Which solvable potential comes closest to a sum of two powers?

In the continuum in three dimensions, H = −∇² + V(r) (ħ = 1, mass ½), with V(r) = r² + 4√r. With n radial nodes, bound the levels (n = 0, ℓ = 0), (n = 0, ℓ = 1), (n = 1, ℓ = 0) and (n = 0, ℓ = 2) by pointwise comparison with solvable potentials. Errors, in brackets, are relative to the kinetic energy.

Bounds are rounded outwards (lower ones down, upper ones up). Errors and the gap come from the printed numbers.

Let U be V plus the centrifugal term. If U − W ≥ c everywhere, min–max puts each level above c plus W's level, and U − W ≤ c puts it below. Each c is proved in interval arithmetic, for rounded parameters. Only some of the forms tried are listed. On each side the last is the best, leaving aside any that barely improves on a simpler one. Errors are measured from the middle of the node count's interval.

For n = 0, ℓ = 0, U = r² + 4√r, and a validated node count gives 6.975 < E < 6.976, with a kinetic energy near 2.06.
- The Coulomb form, W = s(s − 1)/r² − b/r, has the level −b²/(2n + 2s)². With s = 1 and b = 2.51: W = −2.51/r and U − W ≥ 7.354, tightest at r ≈ 0.81. Adding −(2.51/2)² ≈ −1.575 gives E ≥ 5.77 (59%).
- The pseudoharmonic form, W = s(s − 1)/r² + b²r², has the level b(4n + 2s + 1). With s = 0.76 and b = 1: W = −0.1824/r² + r² and U − W ≥ 3.557, tightest at r ≈ 0.51. Adding 1·2.52 ≈ 2.520 gives E ≥ 6.07 (44%).
- The Pöschl–Teller form, W = α²s(s − 1)/sinh²(αr) − α²b(b + 1) sech²(αr), has the level −α²(b − s − 2n)² if b > s + 2n. With α = 0.49, s = 0.94 and b = 6.47: W = −0.01354164/sinh²(0.49r) − 11.60424909 sech²(0.49r) and U − W ≥ 14.206, tightest at r ≈ 0.39 and 1.4. Adding −(0.49·5.53)² ≈ −7.342 gives E ≥ 6.86 (5.6%).
- From below, the search found no gain from moving s away from 1 in the Coulomb form.
- Oscillator, with s = 1 and b = 1.39: W = 1.9321r² and U − W ≤ 3.072, tightest at r ≈ 1.0. Adding 1.39·3 ≈ 4.170 gives E ≤ 7.25 (13%).
- From above, the search found no gain from moving s away from 1 in the oscillator form.
The gap is 19%. This is how far the two best curves lie from U:
r | 0.25 | 0.52 | 0.92 | 1.4 | 1.9
probability inside r | 2% | 15% | 50% | 85% | 98%
Pöschl–Teller, below | 0.186 | 0.035 | 0.072 | 0.002 | 0.332
oscillator, above | 1.130 | 0.440 | 0.024 | 0.166 | 0.923

For n = 0, ℓ = 1, U = r² + 4√r + 2/r², and a validated node count gives 9.6965 < E < 9.6966, with a kinetic energy near 3.14.
- Pseudoharmonic, with s = 1.57 and b = 1: W = 0.8949/r² + r² and U − W ≥ 5.1, tightest at r ≈ 1.0. Adding 1·4.14 ≈ 4.140 gives E ≥ 9.24 (15%).
- Pöschl–Teller, with α = 0.26, s = 1.91 and b = 19.6: W = 0.11749556/sinh²(0.26r) − 27.294176 sech²(0.26r) and U − W ≥ 30.8121, tightest at r ≈ 0.79 and 1.8. Adding −(0.26·17.69)² ≈ −21.1545 gives E ≥ 9.657 (1.3%).
- Oscillator, with s = 2 and b = 1.26: W = 2/r² + 1.5876r² and U − W ≤ 3.582, tightest at r ≈ 1.4. Adding 1.26·5 ≈ 6.300 gives E ≤ 9.89 (6.2%).
- The trigonometric Rosen–Morse form, W = s(s − 1)α²/sin²(αr) − bα cot(αr), has the level −b²/(2n + 2s)² + α²(n + s)² inside a wall at π/α. With α = 0.87, s = 2.53 and b = 5.86: W = 2.92988421/sin²(0.87r) − 5.0982 cot(0.87r) and U − W ≤ 6.319, tightest at r ≈ 0.82 and 1.8. Adding 2.2011² − (5.86/5.06)² ≈ 3.504 gives E ≤ 9.83 (4.3%).

For n = 1, ℓ = 0, U = r² + 4√r, and a validated node count gives 11.913 < E < 11.914, with a kinetic energy near 4.15.
- Pseudoharmonic, with s = 0.76 and b = 1: W = −0.1824/r² + r² and U − W ≥ 3.557, tightest at r ≈ 0.51. Adding 1·6.52 ≈ 6.520 gives E ≥ 10.07 (44%).
- Pöschl–Teller, with α = 0.3, s = 0.94 and b = 15.9: W = −0.005076/sinh²(0.3r) − 24.1839 sech²(0.3r) and U − W ≥ 26.866, tightest at r ≈ 0.35 and 2.1. Adding −(0.3·12.96)² ≈ −15.117 gives E ≥ 11.74 (4.2%).
- Trigonometric Rosen–Morse, with α = 0.96, s = 1.5 and b = 4.09: W = 0.6912/sin²(0.96r) − 3.9264 cot(0.96r) and U − W ≤ 7.488, tightest at r ≈ 0.41 and 2.1. Adding 2.4² − (4.09/5)² ≈ 5.091 gives E ≤ 12.58 (16%).
- Oscillator, with s = 1 and b = 1.2: W = 1.44r² and U − W ≤ 3.945, tightest at r ≈ 1.7. Adding 1.2·7 ≈ 8.400 gives E ≤ 12.35 (11%).

For n = 0, ℓ = 2, U = r² + 4√r + 6/r², and a validated node count gives 12.1992 < E < 12.1993, with a kinetic energy near 4.19.
- Pseudoharmonic, with s = 2.48 and b = 1: W = 3.6704/r² + r² and U − W ≥ 5.921, tightest at r ≈ 1.4. Adding 1·5.96 ≈ 5.960 gives E ≥ 11.88 (7.6%).
- Pöschl–Teller, with α = 0.19, s = 2.89 and b = 34.5: W = 0.19718181/sinh²(0.19r) − 44.213475 sech²(0.19r) and U − W ≥ 48.2515, tightest at r ≈ 1.1 and 2.1. Adding −(0.19·31.61)² ≈ −36.0708 gives E ≥ 12.180 (0.46%).
- Oscillator, with s = 3 and b = 1.2: W = 6/r² + 1.44r² and U − W ≤ 3.945, tightest at r ≈ 1.7. Adding 1.2·7 ≈ 8.400 gives E ≤ 12.35 (3.6%).
- Trigonometric Rosen–Morse, with α = 0.71, s = 3.72 and b = 9.65: W = 5.10068544/sin²(0.71r) − 6.8515 cot(0.71r) and U − W ≤ 6.9842, tightest at r ≈ 1.1 and 2.1. Adding 2.6412² − (9.65/7.44)² ≈ 5.2936 gives E ≤ 12.278 (1.9%).

By these comparisons, the step from (n = 0, ℓ = 1) up to (n = 1, ℓ = 0) is between 1.91 and 2.70, which proves their order.